Extended Bose–Hubbard model on the kagome lattice at fixed chemical potential: moment bootstrap

Each site of the infinite kagome lattice (corner-sharing triangles) holds any number of bosons, n = b†b. A site has 4 neighbours.
H = −Σ_⟨ij⟩ (b_i†b_j + h.c.) + Σ_⟨ij⟩ n_i n_j + 3 Σ n_i(n_i − 1) − 2 Σ n_i.
Bound e, the lowest energy per site over all particle numbers.

Bounds and proved ranges are rounded outwards (lower ends down, upper ends up). Gaps come from the rounded bounds.

For a first lower bound, dropping (b_i − b_j)†(b_i − b_j) ≥ 0 and n_i n_j ≥ 0 from every bond leaves 3n(n − 1) − 6n on each site. For n = 0, 1, 2, … this convex function starts 0, −6, −6, 0, so e ≥ −6.

Trial states give the upper bounds −2.282 from a mean-field product with ⟨n⟩ = 0.74 and |⟨b⟩| = 0.81; −2.377 from a product of clusters of 3 sites.

The bootstrap works with the moments of a large periodic lattice's ground state, which stays a ground state when averaged over the space group, complex conjugation and the global phase. Let 1 be a neighbour of site 0, and average over the choices. Then
e = −2⟨n⟩ + 3⟨b†²b²⟩ − 4⟨b₀†b₁⟩ + 2⟨n₀n₁⟩.
Minimizing this under constraints that the ground state obeys gives a lower bound. For any operators O, the matrix ⟨O†O′⟩ is positive (positivity), and ⟨[H, O]⟩ = 0 (stationarity). As no O can lower the energy, the matrix G(O, O′) = ½⟨O†[H, O′] + O′†[H, O]⟩ is positive too (stability). For example,
G(b, b) = 2⟨n⟩ − 6⟨b†²b²⟩ + 4⟨b₀†b₁⟩ − 4⟨n₀n₁⟩
G(b†, b†) = −2 + 14⟨n⟩ + 6⟨b†²b²⟩ − 4⟨b₀†b₁⟩ + 4⟨n₀n₁⟩
G(n, n) = 4⟨b₀†b₁⟩
G(b², b²) = −2⟨b†²b²⟩ − 12⟨b†³b³⟩ + 8⟨b₀†²b₀b₁⟩ − 8⟨b₀†²b₁†b₀²b₁⟩
G(b†b², b†b²) = −4⟨b†²b²⟩ − 16⟨b†³b³⟩ − 6⟨b†⁴b⁴⟩ + 8⟨b₀†²b₀b₁⟩ − 4⟨b₀†²b₁†b₀²b₁⟩ + 4⟨b₀†³b₀²b₁⟩ − 4⟨b₀†³b₁†b₀³b₁⟩
G(b†², b†²) = 4 + 96⟨n⟩ + 74⟨b†²b²⟩ + 12⟨b†³b³⟩ − 16⟨b₀†b₁⟩ + 32⟨n₀n₁⟩ − 8⟨b₀†²b₀b₁⟩ + 8⟨b₀†²b₁†b₀²b₁⟩
G(b, b†b²) = −4⟨b†²b²⟩ − 6⟨b†³b³⟩ + 4⟨b₀†²b₀b₁⟩ − 4⟨b₀†²b₁†b₀²b₁⟩

The first rung is positivity for the operators 1, b₀², b₀³, and b, b† and n on site 0 and its 4 neighbours. Later rungs add stationarity and stability, which grow with the moments in use, and these groups of operators with their adjoints (not counting any that the first rung has):
hops (8 operators): b_i†b_j, n_j on bonds at site 0
far (44 operators): b within three steps
two-step (28 operators): b_i†b_k for two-step paths that contain site 0, other than the hops
cubics (42 operators): b_i, n_i b_i, n_i b_j, b_i†b_j² on the hops' bonds
pairs (17 operators): b_i², b_i b_j there
quartics (25 operators): b_i†²b_i², b_i†²b_i b_j, n_i n_j there
integers: ⟨O†(n₀ − m)(n₀ − m − 1)O′⟩ is positive, for m = 0…3 and O of degree 2 or less
Each dual certificate is checked in interval arithmetic. Its residual is controlled by a priori bounds ⟨b†ᵏbᵏ⟩ ≤ 2.0, 2.0, 1.9, 2.3, … for k = 1, 2, …, which follow from G(bᵏ, bᵏ) ≥ 0.

Each row keeps the earlier constraints. Where there was a choice, the first column shows the gap that each candidate would leave, and the best was taken. Gaps to −2.377 are relative to the size of the best trial state's hopping energy, which is 2.64.
gap if added | added | moments | largest matrix | e ≥ | gap | seconds (other candidates excluded)
– | first rung | 9 | 6 | −4.001 | 62% | 0.03
– | stationarity and stability | 26 | 6 | −4.001 | 62% | 0.03
hops 19%, far 62%, two-step 29%, cubics 20%, pairs 62%, quartics 62%, integers 61% | hops | 73 | 14 | −2.877 | 19% | 0.06
far 19%, two-step 15%, cubics 15%, pairs 16%, quartics 14%, integers 19% | quartics | 183 | 39 | −2.754 | 14% | 0.1
far 14%, two-step 11%, cubics 13%, pairs 14%, integers 14% | two-step | 331 | 67 | −2.669 | 11% | 0.3
far 11%, cubics 9.1%, pairs 9.8%, integers 9.8% | cubics | 608 | 67 | −2.617 | 9.1% | 1
far 8.1%, pairs 9.0%, integers 8.9% | far | 1353 | 67 | −2.590 | 8.1% | 5
pairs 8.0%, integers 7.9% | integers | 1363 | 67 | −2.586 | 7.9% | 5
– | pairs | 1365 | 67 | −2.585 | 7.9% | 7
The last rung has 91 stationarity equations. Its gap is 11% without stability, 9.7% without hops, 9.6% without two-step, 9.5% without cubics, 9.4% without quartics, 8.9% without far, 8.0% without stationarity, 8.0% without integers and still 7.9% without pairs.

Some optimal moments of the first and last rungs follow. They are uncertified, and quantities at an optimum use their unrounded values. Extremizing a moment on the last rung, with the energy held below the best trial state's, proves a range for it. A dash marks a first-rung moment that isn't in e, or a range that wasn't calculated.
moment | first rung | last rung | proved range
⟨n⟩ | 1.00 | 0.77 | 0.64 to 0.87
⟨b†²b²⟩ | 0.00 | 0.24 | 0.12 to 0.33
⟨b₀†b₁⟩ | 1.00 | 0.69 | 0.52 to 0.75
⟨n₀n₁⟩ | 1.000 | 0.502 | –
⟨b†³b³⟩ | – | 0.035 | –
At the last optimum, G(b, b†b²)² ≤ G(b, b) G(b†b², b†b²) reads 0.337² ≤ 0.867 × 0.791. The density is strictly between 0 and 1, which excludes a Mott insulator of integer filling. In all, −2.585 ≤ e ≤ −2.377. Fitted to the last rung's moments, the operator A ≈ b₀ + 0.8n₀b₀ − 0.38 Σ_j b_j + 0.005n₀ Σ_j b_j + 0.066 Σ_j n_j b_j has ⟨A†A⟩ = 0.0024 before rounding, against 0.77 for its first term alone, so its square is a nearly tight constraint.

With stationarity, stability, hops, quartics and two-step added, at other chemical potentials:
coefficient of Σ n | e ≥ | trial state's e | ⟨n⟩
1 | −0.82 | −0.63 | 0.24 to 0.57
−1/2 | −1.63 | −1.37 | 0.39 to 0.74
−7/2 | −3.95 | −3.62 | 0.71 to 1.05
−5 | −5.45 | −5.10 | 0.87 to 1.21